Landau levels with both Rashba and Dresselhaus coupling

An electron in the continuum plane has H = ½π² + 0.6(σ_xπ_y − σ_yπ_x) + 0.1(σ_xπ_x − σ_yπ_y), with π = p + 0.25(−y, x) for a field B = 0.5, Pauli matrices σ and ħ = m = e = 1. With n the Landau index, the parity (−1)ⁿσ_z is conserved. Enclose E, the second Landau level of parity +1.

Bounds, including intermediate ones, are rounded outwards (lower ones down, upper ones up). Relative gaps and percentages come from the printed numbers.

The state (n, σ_z) has energy ½(n + ½). The Rashba term joins (n, ↑) to (n + 1, ↓), with the squared element 2·0.5·0.6²(n + 1) = 0.36(n + 1). The Dresselhaus term joins (n, ↓) to (n + 1, ↑), with 0.01(n + 1). The sector is a chain with energies aᵢ and bonds bᵢ from i to i + 1:
i | n, spin | aᵢ | bᵢ²
0 | 0, ↑ | 0.25 | 0.36
1 | 1, ↓ | 0.75 | 0.02
2 | 2, ↑ | 1.25 | 1.08
3 | 3, ↓ | 1.75 | 0.04
4 | 4, ↑ | 2.25 | 1.8
5 | 5, ↓ | 2.75 | 0.06
6 | 6, ↑ | 3.25 | 2.52
7 | 7, ↓ | 3.75 | 0.08
8 | 8, ↑ | 4.25 | 3.24
9 | 9, ↓ | 4.75 | 0.1

Cutting the chain gives upper bounds. For lower bounds, Cauchy–Schwarz trades each bond b of the tail for shifts −w and −b²/w of its two sites. If the tail then stays above ε, there are at most as many levels below ε as negative pivots dᵢ = aᵢ − ε − bᵢ²/dᵢ₊₁.

Keep 4 sites, with w alternating between 0.04 and 0.79 from b₃ on. Site 4 becomes 2.25 − 0.79 − 0.04/0.04 ≥ 0.460, and site 5 becomes 2.75 − 0.04 − 1.8/0.79 ≥ 0.431. Every two sites these rise by 0.50 and 0.089. At ε = 0.410:
  d₃ = 1.34 − 0.04 ≈ 1.30
  d₂ = 0.84 − 1.08/1.30 ≈ 0.00923
  d₁ = 0.34 − 0.02/0.00923 ≈ −1.827
  d₀ = −0.16 + 0.36/1.827 ≈ 0.037
With one negative pivot, E ≥ 0.410. The plain cut at ε = 0.426 has
  d₃ = 1.324
  d₂ = 0.824 − 1.08/1.324 ≈ 0.00829
  d₁ = 0.324 − 0.02/0.00829 ≈ −2.0885
  d₀ = −0.176 + 0.36/2.0885 ≈ −0.0036
With two negative pivots, E ≤ 0.426.

Keep 8 sites, with w alternating between 0.026 and 0.76 from b₇ on. Site 8 becomes 4.25 − 0.76 − 0.08/0.026 ≥ 0.41307692, and site 9 becomes 4.75 − 0.026 − 3.24/0.76 ≥ 0.46084210. Every two sites these rise by 0.23 and 0.053. At ε = 0.41173930:
  d₇ = 3.3382607 − 0.026 ≈ 3.31226
  d₆ = 2.8382607 − 2.52/3.31226 ≈ 2.077451
  d₅ = 2.3382607 − 0.06/2.077451 ≈ 2.30937915
  d₄ = 1.8382607 − 1.8/2.30937915 ≈ 1.05883044
  d₃ = 1.3382607 − 0.04/1.05883044 ≈ 1.300483169
  d₂ = 0.8382607 − 1.08/1.300483169 ≈ 0.007800125
  d₁ = 0.3382607 − 0.02/0.007800125 ≈ −2.2258008
  d₀ = −0.1617393 + 0.36/2.2258008 ≈ 0.00000024
With one negative pivot, E ≥ 0.41173930. The plain cut at ε = 0.41173968 has
  d₇ = 3.33826032
  d₆ = 2.83826032 − 2.52/3.33826 ≈ 2.083376
  d₅ = 2.33826032 − 0.06/2.083376 ≈ 2.30946091
  d₄ = 1.83826032 − 1.8/2.30946091 ≈ 1.05885765
  d₃ = 1.33826032 − 0.04/1.05885765 ≈ 1.3004837596
  d₂ = 0.83826032 − 1.08/1.3004837596 ≈ 0.007800122
  d₁ = 0.33826032 − 0.02/0.007800122 ≈ −2.225802
  d₀ = −0.16173968 + 0.36/2.225802 ≈ −0.00000023
With two negative pivots, E ≤ 0.41173968.

In exact arithmetic, with gaps relative to the cyclotron energy 0.5:
sites | first w | lower | upper | relative gap | seconds
2 | 0.17 | 0.29 | 1.16 | 1.7 | 0.04
3 | 0.84 | 0.40 | 1.08 | 1.4 | 0.04
4 | 0.04 | 0.410 | 0.426 | 0.032 | 0.04
5 | 0.78 | 0.4117 | 0.4178 | 0.012 | 0.04
6 | 0.03 | 0.41173 | 0.41187 | 2.8e-4 | 0.04
8 | 0.026 | 0.41173930 | 0.41173968 | 7.6e-7 | 0.04
10 | 0.025 | 0.41173930718 | 0.41173930771 | 1.1e-9 | 0.04

The eigenstate's weights on sites 0 to 7 are about 0.0244, 0.0018, 0.5834, 0.3725, 0.0133, 0.0045, 6.2e-5 and 1.4e-5 (uncertified). They give ⟨σ_z⟩ ≈ 0.242. Second-order perturbation theory from site 1 gives 0.75 + 0.36/0.5 − 0.02/0.5 ≈ 1.430, which is above the best upper bound by 204% of 0.5.

The first three levels of each parity:
parity | level | lower | upper
+1 | 1 | −0.15747 | −0.15746
+1 | 2 | 0.41173 | 0.41174
+1 | 3 | 1.11020 | 1.11021
−1 | 1 | 0.06922 | 0.06923
−1 | 2 | 0.28230 | 0.28231
−1 | 3 | 0.75653 | 0.75654
The ground level has parity +1, and the first gap lies between 0.22668 and 0.22670.